Exactly solvable pieces for the SU(3) Heisenberg model on the triangle-decorated hyperhoneycomb lattice, J = (1, 1, 1, 1)

SU(3) spins, each with three colours, sit on the infinite hyperhoneycomb lattice with an extra site joined to both ends of every bond. Its 3D cell has ten sites (A1 to A4, B1, B2, C1 to C4), and A4(0,0,1) is A4 shifted by (0,0,1) cells. Each cell's 18 bonds form four symmetry classes:
class 1, J₁ = 1: A1–A4(0,0,1), A2–A3 (original bonds, making dimers)
class 2, J₂ = 1: A1–B1, A2–B2, A3–B2, A4–B1(0,0,−1) (making three-site paths)
class 3, J₃ = 1: A1–A2, A1–A2(0,1,0), A3–A4, A3–A4(1,0,0) (original bonds, making chains)
class 4, J₄ = 1: A1–C1, A1–C2, A2–C1, A2–C2(0,−1,0), A3–C3(1,0,0), A3–C4, A4–C3, A4–C4 (making chains)
H = Σ J Pᵢⱼ counts each bond once, and Pᵢⱼ swaps two sites' colours. Bound the ground-state energy per site, e.

Decimal bounds are rounded outwards (lower ones down, upper ones up). Gaps and percentages come from the printed numbers.

Let pₖ be the mean of ⟨P⟩ over class k. The classes have 1/5, 2/5, 2/5 and 4/5 bonds per site, so e = (1/5)p₁ + (2/5)p₂ + (2/5)p₃ + (4/5)p₄. An operator inequality on a small piece, averaged over its symmetry copies, constrains p₁, p₂, p₃ and p₄ in any state. Minimizing e under such constraints gives a lower bound. A piece's sites are numbered as listed. The sum C of all swaps within a set equals Σ (column − row) over the boxes of its Young diagram, which has at most three rows, and subsets' diagrams combine by the Littlewood–Richardson rule. Diagrams are given by row lengths, in the order of the C terms.

Single bonds allow −1 ≤ p₁, p₂, p₃, p₄ ≤ 1, so e ≥ −9/5, with the optimum p = (−1, −1, −1, −1).

Stars.
(a) On the four-arm star {A1, B1, C1, C2, A4(0,0,1)}, P₁₂+P₁₃+P₁₄+P₁₅ = C(1…5) − C(2…5) has minimum −2, at [2,2,1] [2,2] (C = −2, 0) and [3,1,1] [3,1] (C = 0, 2), and next −1, at [4,1] [4] (C = 5, 6). Its bonds 1–5 (class 1), 1–2 (class 2) and 1–3, 1–4 (class 4) give p₁ + p₂ + 2p₄ ≥ −2, which the last optimum's −4 violates.
(b) On the five-arm star {A1, A2, B1, C1, C2, A2(0,1,0)}, P₁₂+P₁₃+P₁₄+P₁₅+P₁₆ = C(1…6) − C(2…6) has minimum −2, at [3,2,1] [3,2] (C = 0, 2) and [4,1,1] [4,1] (C = 3, 5), and next −1, for example at [2³] [2,2,1] (C = −3, −2). Its bonds 1–3 (class 2), 1–2, 1–6 (class 3) and 1–4, 1–5 (class 4) give p₂ + 2p₃ + 2p₄ ≥ −2, which the last optimum's −5 violates.
By (a) and (b), e = (1/5)(p₁ + p₂ + 2p₄) + (1/5)(p₂ + 2p₃ + 2p₄) ≥ −2/5 − 2/5 = −4/5, now at p = (0, −1, 0, −1/2).

Simplices gain nothing, as p = (0, −1, 0, −1/2) still satisfies both inequalities kept for these pieces: p₁ + 2p₂ ≥ −3, from equal weights on the triangle {A1, B1, A4(0,0,1)}; and p₃ + 2p₄ ≥ −3, from equal weights on the triangle {A1, A2, C1}.

Pieces with weighted inner bonds gain nothing, as p = (0, −3/4, 0, −5/8) has the same energy and satisfies the earlier ones and all 28 inequalities kept for these pieces, which aren't listed here.

Trial states give upper bounds.
A group of n sites, antisymmetrized in n colours, has P = −1 inside. Between groups of n and m sites with s colours in common, ⟨P⟩ = s/(nm).
Colour {A1, C1, C2} with 1,2,3, {A2, A3, B2} with 1,2,3, {A4, C3, B1(0,0,−1)} with 1,2,3 and {C4} with 1, and repeat in every cell. Then p₁ = (−1 + 1/3)/2 = −1/3, p₂ = (3 × (−1) + 1/3)/4 = −2/3, p₃ = 1/3 and p₄ = (3 × (−1) + 5 × 1/3)/8 = −1/6, so e ≤ −1/3 < −0.3333.
Random colours have e = 3/5, and the trial state gains 14/15 on that.

Each row keeps the pieces above it, except in the last column. Gaps run from the exact fractions above to the −1/3 of the trial state, relative to that gain.
pieces added | inequalities kept for these pieces (the strongest for each left side) | e ≥ | gap | e ≥ from these and single bonds
single bonds | 8 | −1.8000 | 157% | −1.8000
stars | 29 | −0.8000 | 50% | −0.8000
simplices | 2 | −0.8000 | 50% | −1.8000
pieces with weighted inner bonds | 28 | −0.8000 | 50% | −1.8000
Of the inequalities kept in all rows together, 55 aren't printed above, as no bound in the table needs them.

So −0.8000 ≤ e ≤ −0.3333. The trial state leaves slack 2/3 in (a) and 5/3 in (b). Multiplied by 1/5 and 1/5, that is 29% and 71% of the gap of 7/15. With e ≤ −1/3, single bonds and the lettered inequalities force p₄ ≤ 0.834.

Varying J₂ alone also uses:
  2p₃ + 2p₄ ≥ −2, from equal weights on the four-arm star {A1, A2, C1, C2, A2(0,1,0)}
  p₁ + 2p₃ + 2p₄ ≥ −2, from equal weights on the five-arm star {A1, A2, C1, C2, A2(0,1,0), A4(0,0,1)}
  p₁ + p₂ + 2p₃ + 2p₄ ≥ −2, from equal weights on the six-arm star {A1, A2, B1, C1, C2, A2(0,1,0), A4(0,0,1)}
  −p₁ + 4p₂ ≥ −3, from weights 2 (1–2, 1–3) and −1 (2–3) on the triangle {B1, A1, A4(0,0,1)}
  −p₃ + 4p₄ ≥ −3, from weights 2 (1–2, 1–3) and −1 (2–3) on the triangle {C1, A1, A2}
The bound is then a broken line:
J₂ | optimal p | e ≥
0 to 3/5 | (0, 0, −1/5, −4/5) | −18/25
3/5 to 1 | (0, −1/2, 0, −3/4) | −3/5 − (1/5)J₂
1 to 2 | (0, −3/4, 0, −5/8) | −1/2 − (3/10)J₂